Delsarte–Yudin and Cohn–Woo three-point bounds for 11 particles on the sphere S³ with the Gaussian core exp(−1.2r²)

N = 11 classical particles lie on the unit sphere in ℝ⁴, and r is the chord between two. The energy E sums exp(−1.2r²) over all 55 pairs, and E₀ is its minimum.

Bounds are rounded outwards (lower ones down, upper ones up). The percentages that pairs and triples leave or close come from the printed bounds, and shares of the slack are rounded so that they add up.

With t = x·y = 1 − r²/2, a pair has f(t) = exp(2.4t − 2.4). The zonal polynomials of S³ are P₁ = t, P₂ = (4t² − 1)/3, P₃ = 2t³ − t, P₄ = (16t⁴ − 12t² + 1)/5, … By the addition theorem, each structure factor S_k = 1 + (2/11) Σ_pairs P_k(t) is a sum of squares. For h = Σ c_k P_k,
E = 60.5 c₀ − 5.5 h(1) + Σ_pairs (f − h) + 5.5 Σ_(k≥1) c_k S_k,
so E₀ ≥ 60.5 c₀ − 5.5 h(1) if h ≤ f and c₁, c₂, … ≥ 0.

Where should h touch f? The uniform moments are ⟨t^j⟩ = 0, 1/4, 0, 1/8, … If S₁ to S_m vanished, a particle's 10 partners would have Σ t^j = 11⟨t^j⟩ − 1 = −1, 7/4, −1, 3/8, … up to j = m. Rule m, the Gauss or Radau quadrature for these sums, puts w partners at each root t of a polynomial. As f's derivatives are nonnegative, its Hermite interpolant there is an h ≤ f. Each has c_k ≥ 0, and proves E₀ ≥ 5.5 Σ w f. The last column is the rule's own 1 + Σ w P_(m+1)(t), which no real configuration can make negative. All entries are calculated from the unrounded t and w.
m | polynomial | t (w) | f(t) | lower bound | S_(m+1)
1 | 10t + 1 | −1/10 (10) | 0.07136 | 3.92 | −2.2
2 | (t + 1)(12t − 1) | −1 (1.69), 1/12 (8.31) | 0.008230, 0.1108 | 5.139 | −1.4
3 | 8t² + 4t − 1 | −0.683 (3.27), 0.183 (6.73) | 0.01761, 0.1408 | 5.5279 | 1.1
At m = 4, the rule has a root outside (−1, 1). Rule 3 has S₅ = 2.8, S₆ = 0.39, S₇ = 0, S₈ = 1.4, S₉ = 1.2, and nothing negative up to k = 16, so by duality those degrees add nothing.

For an explicit h of degree 3, round the nodes to −0.7, −0.7, 0.2, 0.2 (doubled where h is tangent). Calculated unrounded and shown to 6 decimals, f's divided differences are
order 0: 0.016907, 0.016907, 0.146607, 0.146607
order 1: 0.040578, 0.144111, 0.351857
order 2: 0.115036, 0.230829
order 3: 0.128659
h = 0.016907 + 0.040578(t + 0.7) + 0.115036(t + 0.7)² + 0.128659(t + 0.7)²(t − 0.2)
= 0.089071 + 0.228647t + 0.269427t² + 0.128659t³
= 0.156428 + 0.292976 P₁ + 0.20207 P₂ + 0.064329 P₃.
Here f − h = (t + 0.7)²(t − 0.2)² f⁽⁴⁾(ξ)/24 ≥ 0, h(1) = 0.7158 and E₀ ≥ 5.526.

Could real particles follow rule 3? Call its shells A, B. The polynomials ℓ_a = Σ ℓ_ak P_k that are 1 on shell a and 0 on the others are 0.2113 − 1.1547 P₁, 0.7887 + 1.1547 P₁. Sums of their products would be uniform averages, so a pair in shell c, at t, would carry 11 Σ ℓ_ak ℓ_bk P_k(t)/n_k − ℓ_a(1)δ_bc − ℓ_b(1)δ_ac triangles with the other sides a and b, where n_k = 1, 4 counts harmonics. The table uses the unrounded t and ℓ.
ab on c | Gram determinant | count
AA on A | −1.037 | −0.126
AB on A | 0.204 | 2.394
BB on A | 0.421 | 4.338
AA on B | 0.204 | 1.162
AB on B | 0.421 | 2.106
BB on B | 0.912 | 3.626
The count is negative for AA on A. About one particle, each of its B partners would see others at azimuthal cosines −0.741 (×2.106), 0.155 (×3.626), so (from the unrounded values) their structure factors on S² would start 0, 0, 0.39, 1.28, 2.8, −0.14, first negative at k = 6.

For three distinct particles x, y, z let u = x·y, v = x·z, p = y·z − uv and q = (1 − u²)(1 − v²). The zonal polynomials of the azimuths about x become Q₀ = 1, Q₁ = p, Q₂ = (3p² − q)/2, Q₃ = (5p³ − 3pq)/2, Q₄ = (35p⁴ − 30p²q + 3q²)/8, Q₅ = (63p⁵ − 70p³q + 15pq²)/8, … Averaged over triples, M_k[i, j] = 9⟨u^i v^j Q_k⟩ + ⟨u^(i+j) (1 − u²)^k⟩ is positive semidefinite, by the same addition theorem, and the Gram determinant requires q ≥ p². A semidefinite program adds this up to total degree D, and interval arithmetic verifies its bound.
D | moments | nearest shells t (w) with w > 0.06, uncertified | lower bound | seconds
6 | 22 | −0.93 (0.3), −0.65 (2.9), −0.05 (0.8), 0.2 (6) | 5.5453 | 0.1
8 | 40 | −0.73 (2.7), −0.13 (1.6), 0.18 (4.9), 0.37 (0.9) | 5.5696 | 0.1
10 | 66 | −0.75 (2.3), −0.52 (0.6), 0.02 (3.3), 0.27 (3.7) | 5.5718 | 0.4
12 | 101 | −0.77 (1.6), −0.6 (1.4), −0.12 (1.3), 0.2 (4.9), 0.31 (0.9) | 5.5791 | 0.9
14 | 146 | −0.79 (0.8), −0.68 (1.8), −0.27 (1.1), 0.19 (6.2) | 5.5798 | 2.9
16 | 203 | −0.7 (2.9), −0.13 (1.5), 0.18 (4.3), 0.3 (1.4) | 5.5804 | 14
At D = 12, 14 and 16 the partners aren't all resolved into sharp shells. Each t is a group's mean, and the rms spread about the means is 0.04, 0.08 and 0.08.

The best of 1000 numerical descents has, numerically, 6 kinds of site (2 + 2 + 2 + 2 + 2 + 1), with t from −0.811 to 0.342. Its verified energy gives 5.5804 ≤ E₀ ≤ 5.5977. Random positions average 9.555, so the correlation energy (the amount that the upper bound saves) is 3.957. Pairs alone leave 1.8% of the correlation energy. Triples close 24.9% of that at D = 6, 59.7% at D = 8, 62.9% at D = 10, 73.4% at D = 12, 74.4% at D = 14 and 75.2% at D = 16, leaving 0.44%.

At D = 8 the gain over pairs (uncertified) falls to 93% without M₀, 33% without M₁ and 61% without M₂. It stays above 95% without any one of q ≥ p², M₃ and M₄. At D = 16, S₁ to S₅ are 0, 0.0023, 0.047, 1.3, 2.3 in the relaxed optimum (where 0 means under 10⁻⁴) and 2.7×10⁻⁹, 0.0058, 0.00046, 1.6, 1.8 in the trial. On the trial, the certificate's slack comes from penalized triangles (31%), M₃ (26%), M₄ (18%), M₂ (13%) and smaller terms (12%).